Young-diagram inequalities for an SU(3) strip with four sites, two pentagons and one hexagon per cell

For each n ∈ ℤ, the sites aₙ, bₙ, cₙ and dₙ have three states (colours), P swaps two sites, and

H = Σₙ [3 [P(aₙ, bₙ) + P(bₙ, cₙ)] + 4 [P(aₙ, aₙ₊₁) + P(cₙ, cₙ₊₁) + P(bₙ, dₙ) + P(dₙ, bₙ₊₁)]].

Bound the ground-state energy per cell, e, in exact rationals.

Bounds are rounded outwards (lower ones down, upper ones up), but values after ≈ are rounded to the nearest. The gap and percentages come from the printed bounds.

Averaged over n, let x = ⟨P(aₙ, bₙ) + P(bₙ, cₙ)⟩/2, y = ⟨P(aₙ, aₙ₊₁) + P(cₙ, cₙ₊₁)⟩/2 and z = ⟨P(bₙ, dₙ) + P(dₙ, bₙ₊₁)⟩/2, so that e = 6x + 8y + 8z. A block here is two groups of sites, with one coupling inside each and one between them. The sum P(A) of all swaps in a group equals Σ(column − row) over the boxes of its Young diagram, which has at most three rows and is written by row lengths. The swaps across are P(A; B) = P(A ∪ B) − P(A) − P(B), and α⊗β → γ gives the diagrams of A, B and A ∪ B. A block's lowest level, averaged over its images under the lattice's symmetries, is a linear inequality on the means, and a linear program combines these.

Single bonds give x ≥ −1, y ≥ −1 and z ≥ −1, so e ≥ −6 − 8 − 8 = −22. Such blocks of three gain nothing in x, y and z alone.

Blocks of four sites:
- P(a₁, b₂, a₃; a₂) is least for [21]⊗[1] → [211], at −2 − 0 = −2, so x + 2y ≥ −2 (the last optimum had −3).
- P(d₁, a₂, d₂; b₂) is least for [21]⊗[1] → [211], at −2 − 0 = −2, so x + 2z ≥ −2 (was −3).
Then e = 2(x + 2y) + 4(x + 2z) + 4y ≥ −4 − 8 − 4 = −16. An optimal point is x = 0, y = −1, z = −1. Such blocks of five or six gain nothing in x, y and z alone.

Bring in the uncoupled p = ⟨P(bₙ, bₙ₊₁)⟩, which must cancel in the end:
- P(b₁, d₁, a₂, c₂, d₂; b₂) is least for [32]⊗[1] → [321], at 0 − 2 = −2, tied with [41]⊗[1] → [411], so 2x + 2z + p ≥ −2.
- P(b₁, d₁, a₂, d₂, b₃; b₂) is least for [32]⊗[1] → [321], at 0 − 2 = −2, tied with [41]⊗[1] → [411], so x + 2z + 2p ≥ −2.
- 2P(b₁, b₂; d₁) − P(b₁, b₂) is least for [11]⊗[1] → [111], at 2(−3 + 1) − (−1) = −3, tied with [2]⊗[1] → [21], so 4z − p ≥ −3.
Then e = 4(x + 2y) + (6/7)(2x + 2z + p) + (2/7)(x + 2z + 2p) + (10/7)(4z − p) ≥ −8 − 12/7 − 4/7 − 30/7 = −102/7 ≈ −14.5714. An optimal point is x = −1/7, y = −13/14, z = −11/14, p = −1/7.

All two-group blocks of up to six among nine consecutive sites (ordered a₁, b₁, c₁, d₁, a₂, …), with 16 unknowns, stay at −102/7. The uncoupled p was picked with hindsight, by trying subsets of the means in this program's certificate.

From above, take products of antisymmetrized blocks. A swap is −1 inside one, and between blocks its mean is the chance of equal colours. Periods of 1, 2 and 3 cells were searched.
- Single sites, repeated every two cells: give colour 1 to a₁, c₁, d₁, d₂, colour 2 to b₁, a₂, c₂ and colour 3 to b₂. Then x = 0, y = 0 and z = 0, so e ≤ 0.
- Pairs, repeated every three cells: antisymmetrize b₁d₁ in colours {1, 2}, a₂a₃ in colours {1, 2}, b₂d₂ in colours {1, 3}, c₂c₃ in colours {1, 2} and b₃d₃ in colours {2, 3}; give colour 3 to a₁, c₁. Then x = (2×0 + 4×1/4)/6 = 1/6, y = (4×0 − 2×1)/6 = −1/3 and z = (−3×1 + 3×1/4)/6 = −3/8, so e ≤ −14/3 ≈ −4.6667.
- Up to three sites, repeated every three cells: antisymmetrize a₁a₂a₃ in a singlet, b₁d₁b₂ in a singlet, c₁c₂c₃ in a singlet and d₂b₃d₃ in a singlet. Then x = 1/3, y = (−4×1 + 2×1/3)/6 = −5/9 and z = (−4×1 + 2×1/3)/6 = −5/9, so e ≤ −62/9 ≈ −6.8889.

Numerically, weighted clusters of 9 sites certify e ≥ −13.759 (0.5 s for the best cluster tried), and a matrix-product state of bond dimension 32 certifies e ≤ −10.069 (7 s). The gap between the rational bounds −102/7 and −62/9 is 7.68, about 44% of the best upper bound's depth below the infinite-temperature energy of 22/3.

The matrix-product state has x = −0.170, y = −0.542, z = −0.589 and p = 0.232 (uncertified).

With coupling J on the y and z bonds, e = 6x + 2Jy + 2Jz. Keep to coupled pairs. Other blocks then matter too:
- P(a₁, c₁, d₁; b₁) is least for [21]⊗[1] → [211], at −2 − 0 = −2, so 2x + z ≥ −2.
- P(d₁, a₂, c₂, d₂; b₂) is least for [22]⊗[1] → [221], at −2 − 0 = −2, tied with [31]⊗[1] → [311], so x + z ≥ −1.

J | optimal x, y, z | e ≥
0 to 2 | −1, −1/2, 0 | −6 − J
2 to 12 | 0, −1, −1 | −4J